Cutting a C₁₉H₁₃ radical with four hexagons into fragments: lower bounds in the Hubbard model

The molecule is C₁₉H₁₃, with the SMILES [CH2]c1cccc2cc3ccc4ccccc4c3cc12. Its 19 carbons, numbered in that order, have one π orbital each, and the 22 bonds are 1–2–…–19, 2–19, 6–19, 8–17 and 11–16. The Hamiltonian is H = −t Σ hᵢⱼ + U Σ nᵢ↑nᵢ↓, where hᵢⱼ = Σσ (c†ᵢσ cⱼσ + h.c.) hops along a bond. Here t = 1 and U = 4, so energies are in units of t.

We bound E₀, the lowest energy of this finite lattice model with 19 π electrons, using interacting pieces of at most six atoms.

Bounds are rounded outwards (lower ones down, upper ones up), unless marked “about”. Gaps and percentages come from the printed numbers.

From above, the best determinant found gives −10.126 and a matrix-product state of bond dimension 200 gives E₀ ≤ −12.233, with a hopping energy of −20.9. For a lower bound, put xᵢ = nᵢ − 1 and qᵢ = xᵢ²/2. Since Σxᵢ = 0, the on-site terms equal 4Σqᵢ. If H is cut into pieces, E₀ is at least the sum of their lowest eigenvalues, each taken over all electron numbers N and spins S (Anderson's bound).

Start with the bonds. Each term is shared equally among those of the 22 pieces that contain it. Like pieces share a row.

piece | how many | N, S | energy ≥
−h₁₂ + 4q₁ + (4/3)q₂ | 1 | 2, 0 | −1.0704
−h₂₃ + (4/3)q₂ + 2q₃ | 10 | 2, 0 | −1.3334
−h₂,₁₉ + (4/3)(q₂ + q₁₉) | 5 | 2, 0 | −1.4416
−h₃₄ + 2(q₃ + q₄) | 6 | 2, 0 | −1.2361

So E₀ ≥ −1.0704 − 10×1.3334 − 5×1.4416 − 6×1.2361 = −29.0290. The pieces' ground states disagree: ⟨q₂⟩ is 0.111 in {1, 2} but 0.171 in {2, 19} (the trial state has 0.125). Moving a little of a term to the piece where it contributes the higher energy raises the sum.

The next table tunes the shares, then adds a free-electron piece that spans the whole graph (its minimum is −Σ|one-electron levels|), and then lets overlapping pieces trade terms Sᵢ·Sⱼ, xᵢxⱼ and longer hops that cancel in the sum. A piece that lies inside a larger one is dropped. A linking piece is a bond that those rings miss, with its neighbours if that makes at most six.

pieces | how many | atoms in each | equal | tuned | free piece | trades | gap/hopping energy | seconds
bonds | 22 | 2 | −29.03 | −28.93 | −21.68 | −21.68 | 45% | 4.7
stars (an atom and its neighbours) | 18 | 3–4 | −17.18 | −14.90 | −14.90 | −14.81 | 12% | 4.9
connected triples | 32 | 3 | −19.15 | −17.44 | −17.01 | −16.97 | 23% | 11
hexagons with linking pieces | 5 | 4–6 | −15.69 | −15.30 | −15.16 | −15.02 | 13% | 10
connected sets of four | 53 | 4 | −18.96 | −14.58 | −14.58 | −14.09 | 8.9% | 72
bonds with all their neighbours | 21 | 4–6 | −16.79 | −14.16 | −14.16 | −13.61 | 6.6% | 68

For the bonds with all their neighbours, the three steps remove 58%, 0% and 12% of the equal shares' gap. The stars end above the hexagons with linking pieces, although the latter have up to six atoms. Without the free piece, the tuned bonds do worse than simply dropping U, which gives about −25.93.

Here is a whole certificate on the stars, with the shares from the column “tuned” rounded. A piece's slack is its mean in the trial state less its bound.

piece | copies | N, S | energy ≥ | slack
−h₁₂ − 0.7h₂₃ − 0.5h₂,₁₉ + 4q₁ + 4.1q₂ + 0.3q₃ − 0.1q₁₉ | 1 | 3, 1/2 or 5, 1/2 | −1.363 | 0.130
−0.3h₂₃ − 0.4h₃₄ − 0.1q₂ + 3.1q₃ + 0.3q₄ | 1 | 2, 0 or 4, 0 | −0.475 | 0.135
−0.5(h₂,₁₉ + h₆,₁₉) − 0.7h₁₈,₁₉ + 0.9q₁₈ + 3.9q₁₉ | 1 | tie, 3 to 5 electrons | −1.123 | 0.217
−0.6(h₃₄ + h₄₅) + 0.6q₃ + 3.4q₄ + 0.7q₅ | 1 | 3, 1/2 | −0.886 | 0.138
−0.4h₄₅ − 0.3h₅₆ + 0.3q₄ + 2.8q₅ − 0.1q₆ | 1 | 2, 0 or 4, 0 | −0.503 | 0.127
−0.7h₅₆ − 0.8h₆₇ − 0.5h₆,₁₉ + 0.5q₅ + 4.1q₆ + 1.2q₇ − 0.1q₁₉ | 1 | 3, 1/2 or 5, 1/2 | −1.344 | 0.253
−0.2(h₆₇ + h₇₈) + 1.5q₇ + 0.1q₈ | 1 | 3, 1/2 | −0.290 | 0.075
−0.8h₇₈ − 0.6h₈₉ − 0.5h₈,₁₇ + 1.3q₇ + 4q₈ + 0.2q₉ − 0.1q₁₇ | 1 | 3, 1/2 or 5, 1/2 | −1.278 | 0.243
−0.4h₈₉ − 0.5h₉,₁₀ − 0.1q₈ + 3q₉ + 0.7q₁₀ | 1 | 3, 1/2 | −0.651 | 0.107
−0.5(h₈,₁₇ + h₁₆,₁₇) − 0.7h₁₇,₁₈ + 4.2q₁₇ + 0.9q₁₈ | 1 | tie, 3 to 5 electrons | −1.084 | 0.220
−0.5h₉,₁₀ − 0.4h₁₀,₁₁ + 0.8q₉ + 3q₁₀ − 0.1q₁₁ | 1 | 3, 1/2 | −0.641 | 0.108
−0.6h₁₀,₁₁ − 0.7h₁₁,₁₂ − 0.5h₁₁,₁₆ + 0.3q₁₀ + 4.2q₁₁ + 0.6q₁₂ − 0.1q₁₆ | 1 | 3, 1/2 or 5, 1/2 | −1.200 | 0.238
−0.3h₁₁,₁₂ − 0.4h₁₂,₁₃ − 0.1q₁₁ + 2.4q₁₂ + 0.4q₁₃ | 1 | 2, 0 or 4, 0 | −0.530 | 0.099
−0.5(h₁₁,₁₆ + h₁₆,₁₇) − 0.7h₁₅,₁₆ + 0.7q₁₅ + 4.2q₁₆ | 1 | tie, 3 to 5 electrons | −1.106 | 0.225
−0.6h₁₂,₁₃ − 0.5h₁₃,₁₄ + q₁₂ + 3.8q₁₃ − 0.2q₁₄ | 1 | 2, 0 or 4, 0 | −0.777 | 0.125
−0.5h₁₃,₁₄ − 0.6h₁₄,₁₅ − 0.2q₁₃ + 3.7q₁₄ + 0.8q₁₅ | 1 | 2, 0 or 4, 0 | −0.814 | 0.131
−0.4h₁₄,₁₅ − 0.3h₁₅,₁₆ + 0.5q₁₄ + 2.5q₁₅ − 0.1q₁₆ | 1 | 2, 0 or 4, 0 | −0.505 | 0.096
−0.3(h₁₇,₁₈ + h₁₈,₁₉) − 0.1q₁₇ + 2.2q₁₈ + 0.3q₁₉ | 1 | 3, 1/2 | −0.436 | 0.106

So E₀ ≥ −1.363 − 0.475 − 1.123 − 0.886 − 0.503 − 1.344 − 0.290 − 1.278 − 0.651 − 1.084 − 0.641 − 1.200 − 0.530 − 1.106 − 0.777 − 0.814 − 0.505 − 0.436 = −15.006. The slacks add up to 2.773, which is this certificate's gap, and 9% of that lies in the piece on {5, 6, 7, 19}. The best entry in the table of all the cuts gives −13.61 ≤ E₀ ≤ −12.233.